An electron in a layer with image forces and a magnetic field: hypervirial bounds

In effective atomic units, H = −½ d²/dz² − 0.25/z + 8(z − 0.25)² acts in the 1D continuum region 0 < z < 1, with ψ = 0 on both walls. The 1/z term is the attraction to an image charge. A magnetic field B = 4 lies in the plane of the walls, and the momentum along them centres its parabola at z = 0.25. Use moments of the density to locate E, the lowest level, and its force on the wall at z = R = 1, meaning −∂E/∂R at fixed potential.

Bounds, including intermediate ones, are rounded outwards (lower ones down, upper ones up), and the e at which the search starts is rounded down. Gaps come from the printed numbers.

With z = x and e = 2E, u = ψ obeys −u″ + Qu = eu, where Q = −(1/2)/x + 1 − 8x + 16x². Let ∫u² dx = 1 and w = u′(1)². For g(0) = 0, the commutator with g∂ + ∂g gives ⟨Dg⟩ = g(1)w, where Dg = ½g‴ + 2(e − Q)g′ − Q′g. So
  g = x: w = 2e + ½⟨1/x⟩ − 2 + 24⟨x⟩ − 64⟨x²⟩
  g = x²: w = 4e⟨x⟩ + 3/2 − 4⟨x⟩ + 40⟨x²⟩ − 96⟨x³⟩
  g = x³: w = 6e⟨x²⟩ + 3 + (5/2)⟨x⟩ − 6⟨x²⟩ + 56⟨x³⟩ − 128⟨x⁴⟩
  g = x⁴: w = 8e⟨x³⟩ + 12⟨x⟩ + (7/2)⟨x²⟩ − 8⟨x³⟩ + 72⟨x⁴⟩ − 160⟨x⁵⟩
  g = x⁵: w = 10e⟨x⁴⟩ + 30⟨x²⟩ + (9/2)⟨x³⟩ − 10⟨x⁴⟩ + 88⟨x⁵⟩ − 192⟨x⁶⟩
  g = x⁶: w = 12e⟨x⁵⟩ + 60⟨x³⟩ + (11/2)⟨x⁴⟩ − 12⟨x⁵⟩ + 104⟨x⁶⟩ − 224⟨x⁷⟩
  g = x⁷: w = 14e⟨x⁶⟩ + 105⟨x⁴⟩ + (13/2)⟨x⁵⟩ − 14⟨x⁶⟩ + 120⟨x⁷⟩ − 256⟨x⁸⟩
If Dg > 0 inside and g(1) ≤ 0, the two sides have opposite signs, so no level has that e. Dg is linear in e, so checking two energies excludes all between. The windows below are placed knowing the levels, from local-energy bounds.

The terms 0.5 − 4z + 8z² are at least 0. Removing the wall at z = 1 lowers every level, to the Coulomb level n = 1, so E ≥ −0.25²/(2·1²) = −0.03125. The search therefore starts at e = −1.

g = 12x − 30x² + 17x³ has g(1) = −1 and
  x·Dg = e(24x − 120x² + 102x³) + 6 − 18x + (901/2)x² − 2070x³ + 3832x⁴ − 2176x⁵.
At e = −1 that is 6 − 42x + (1141/2)x² − 2172x³ + 3832x⁴ − 2176x⁵, which stays above 5 on 0 < x < 1, coming closest near x = 0.05.
At e = 4 that is 6 + 78x − (59/2)x² − 1662x³ + 3832x⁴ − 2176x⁵, which stays above 0.62 on 0 < x < 1, coming closest near x = 0.46.
This excludes −1 ≤ e ≤ 4.

g = x − 4x² − 5x³ + 23x⁴ − 22x⁵ + 7x⁶ has g(1) = 0 and
  x·Dg = e(2x − 16x² − 30x³ + 184x⁴ − 220x⁵ + 84x⁶) + 1/2 − 23x + (607/2)x² − (1547/2)x³ + 241x⁴ + (5109/2)x⁵ − 5700x⁶ + 4952x⁷ − 1568x⁸.
At e = 4 that is 1/2 − 15x + (479/2)x² − (1787/2)x³ + 977x⁴ + (3349/2)x⁵ − 5364x⁶ + 4952x⁷ − 1568x⁸, which stays above 0.22 on 0 < x < 1, coming closest near x = 0.04.
At e = 7 that is 1/2 − 9x + (383/2)x² − (1967/2)x³ + 1529x⁴ + (2029/2)x⁵ − 5112x⁶ + 4952x⁷ − 1568x⁸, which stays above 0.27 on 0 < x < 1, coming closest near x = 0.39.
This excludes 4 ≤ e ≤ 7.

g = x − 16x² + 33x³ + 47x⁴ − 186x⁵ + 173x⁶ − 52x⁷ has g(1) = 0 and
  x·Dg = e(2x − 64x² + 198x³ + 376x⁴ − 1860x⁵ + 2076x⁶ − 728x⁷) + 1/2 + 73x + (1469/2)x² − (12635/2)x³ + 12551x⁴ − (6977/2)x⁵ − 26302x⁶ + 54432x⁷ − 44992x⁸ + 13312x⁹.
At e = 18 that is 1/2 + 109x − (835/2)x² − (5507/2)x³ + 19319x⁴ − (73937/2)x⁵ + 11066x⁶ + 41328x⁷ − 44992x⁸ + 13312x⁹, which stays above 0.49 on 0 < x < 1, coming closest near x = 0.
At e = 24 that is 1/2 + 121x − (1603/2)x² − (3131/2)x³ + 21575x⁴ − (96257/2)x⁵ + 23522x⁶ + 36960x⁷ − 44992x⁸ + 13312x⁹, which stays above 0.29 on 0 < x < 1, coming closest near x = 0.73.
This excludes 18 ≤ e ≤ 24.

Local-energy bounds show that the lowest level is the only one between e = 7 and 18, with the next Δ ≈ 30.0 higher. For each degree of g, linear programs extend chains of excluded windows inwards from those two values until the steps become small, each aimed part of the way to the known level and checked exactly. On what is left, any g with g(1) = 1 puts w between the extremes of Dg.
degree | new windows | e ≥ | e ≤ | gap/Δ | w ≥ | w ≤ | seconds
4 | 0 | 7 | 18 | 0.37 | 7 | 32 | 0.06
6 | 11 | 8.7 | 13.3 | 0.15 | 12.3 | 20.4 | 0.2
8 | 6 | 9.8 | 12.2 | 0.080 | 13.9 | 19.0 | 0.2
10 | 14 | 10.02 | 10.65 | 0.021 | 14.2 | 15.6 | 0.4
12 | 11 | 10.02 | 10.42 | 0.013 | 14.22 | 15.06 | 0.4
14 | 9 | 10.02 | 10.30 | 0.0093 | 14.22 | 14.79 | 0.5
16 | 4 | 10.03 | 10.29 | 0.0087 | 14.23 | 14.77 | 0.4
The best of these give 5.01 ≤ E ≤ 5.15, and the force w/(2R³) = w/2 lies between 7.11 and 7.39.

The eigenfunction has e ≈ 10.036, ⟨1/x⟩ ≈ 2.5987, ⟨x⟩ ≈ 0.47583 and ⟨x²⟩ ≈ 0.25861 (uncertified), so the first relation reads w ≈ 20.072 + 1.299 − 2.000 + 11.420 − 16.551 ≈ 14.2.